Temple's bound for an excited level of H₄³⁺ as a piece of the body-centred cubic lattice

Nuclei 1–4, each of charge 1, are fixed at (0,1,1), (1,0,0), (1,2,0) and (2,1,1), in units of 2/√3. An electron in ℝ³, at distances r₁, …, r₄ from them, has H = −½Δ − 1/r₁ − 1/r₂ − 1/r₃ − 1/r₄ in atomic units. We enclose the lowest level E that transforms like z under D₂d, about the centroid, from a trial function's mean ⟨H⟩ and variance σ².

Bounds are rounded outwards (lower ones down, upper ones up), and gaps come from the printed numbers. Each basis's ⟨H⟩ and Eckart's numerator are rounded up, and ρ and Eckart's denominator down.

The point group D₂d makes all 4 sites equivalent. The distances, which the sums use unrounded, are
site | to 1 | to 2 | to 3 | to 4 | others' charge/distance, summed
1 | 0 | 2 | 2 | 2.31 | 1.43

All trial functions below have E's symmetry. If ρ is at most the next level of that symmetry, then ⟨(H−E)(H−ρ)⟩ ≥ 0, so E ≥ ⟨H⟩ − σ²/(ρ − ⟨H⟩) once ⟨H⟩ < ρ. Birman–Schwinger with N Sturmian shells on each of the 4 sites and a bounded tail certifies these floors under the first three such levels:
N | lowest | second | third | time
2 | −1.90 | −1.29 | −1.07 | 9 ms
4 | −1.50 | −0.986 | −0.727 | 7 ms
6 | −1.48 | −0.953 | −0.703 | 10 ms
8 | −1.47 | −0.948 | −0.699 | 20 ms
12 | −1.47 | −0.945 | −0.697 | 0.1 s
19 | −1.460 | −0.9433 | −0.6962 | 2.8 s
So take ρ = −0.944.

As a first trial function u, add up
7e^(−0.2rᵢ²) + 10e^(−rᵢ²) + 4e^(−6rᵢ²) for i = 1,4, and its negative for i = 2,3.
With T = −½Δ and V = T − H, normalized u has ⟨T⟩ = 1.028, ⟨V⟩ = 2.417, ‖Tu‖² = 2.448, 2⟨Tu,Vu⟩ = 7.722 and ⟨V²⟩ = 7.575. So ⟨H⟩ is in [−1.389, −1.388] and σ² = ‖Hu‖² − ⟨H⟩² ≈ 2.448 − 7.722 + 7.575 − 1.927, from unrounded integrals, is at most 0.374, which gives E ≥ −1.389 − 0.374/0.444 ≥ −2.24.

Now give each site Gaussians with exponents 0.02×2.5ʲ, j = 0–32 for s, 0–16 for p, 0–7 for d and 2–5 for f, and keep their combinations of that symmetry; the interval integrals take 2.2 s. Temple uses the Ritz vector, and Lehmann's bound is Temple's maximized over the basis, which grows in j or in angular momentum, whichever gives the smaller σ². The split is the percentage of σ² within 0.08 of a site, from 0.08 to 0.8, and beyond 0.8 (uncertified).
basis | size | ⟨H⟩ | σ² ≤ | split | Temple | Lehmann | its gap/(−E)
s, j≤4 | 5 | −1.369 | 0.497 | 36/51/13 | −2.54 | −2.09 | 49%
s, j≤7 | 8 | −1.400 | 0.270 | 74/14/12 | −2.00 | −1.84 | 30%
s, j≤11 | 12 | −1.401 | 0.0827 | 51/10/39 | −1.59 | −1.58 | 12%
s, j≤16 | 17 | −1.4016 | 0.0442 | 10/17/73 | −1.499 | −1.498 | 6.6%
sp, j≤16 | 51 | −1.4565 | 0.0124 | 31/16/53 | −1.481 | −1.476 | 1.3%
spd, j≤16 | 75 | −1.45898 | 0.00400 | 91/2/7 | −1.4668 | −1.4626 | 0.25%
spd, j≤21 | 80 | −1.45898 | 0.000795 | 53/12/35 | −1.4606 | −1.4603 | 0.090%
spdf, j≤21 | 96 | −1.459032 | 0.000395 | 95/1/4 | −1.45980 | −1.45964 | 0.042%
spdf, j≤26 | 101 | −1.459032 | 6.05×10⁻⁵ | 64/10/26 | −1.45915 | −1.45914 | 0.0074%
spdf, j≤32 | 107 | −1.4590320 | 2.62×10⁻⁵ | 18/23/59 | −1.459083 | −1.459071 | 0.0027%
In the last row Temple's bound is 2.62×10⁻⁵/0.515 ≈ 5.1×10⁻⁵ under ⟨H⟩, and beats the Sturmian floor −1.460.

Raising the top exponent from 4.5×10⁶ to 4.4×10⁸ divides σ² by 6.5 and lifts Temple's bound by 0.00065, while the unrounded ⟨H⟩ moves by less than 10⁻⁹. In the row spd, j≤16, Lehmann's vector cuts Temple's error, measured from −1.4590320, 2.2-fold although only 55% of it is the wanted state; 45% is the last row's second Ritz state, at −0.943.

Leaving out some of the 107 functions moves the two unrounded bounds as follows:
left out | ⟨H⟩ rises by | Lehmann falls by
j>11 | 2.8×10⁻⁶ | 0.0027
exponents up to 0.05 | 2.2×10⁻⁶ | 8.0×10⁻⁶
p | 0.0023 | 0.0019
d | 0.0011 | 0.0031
f | 4.6×10⁻⁵ | 0.00047

With ρ = −1.29 from N = 2, Temple's last gap would be 0.00016 in place of 5.1×10⁻⁵. Lehmann's method with two levels under ρ = −0.697 gives E ≥ −1.459058. Its floor for the second level of this symmetry, with the second Ritz value, puts that level in [−0.942925, −0.942842], which is [0.51610, 0.51622] above E. By Eckart's inequality, at most (⟨H⟩ − E)/(ρ − E) ≤ 2.6×10⁻⁵/0.515 ≤ 5.1×10⁻⁵ of the last Ritz vector's squared norm lies outside the true state. Altogether −1.459058 ≤ E ≤ −1.459032.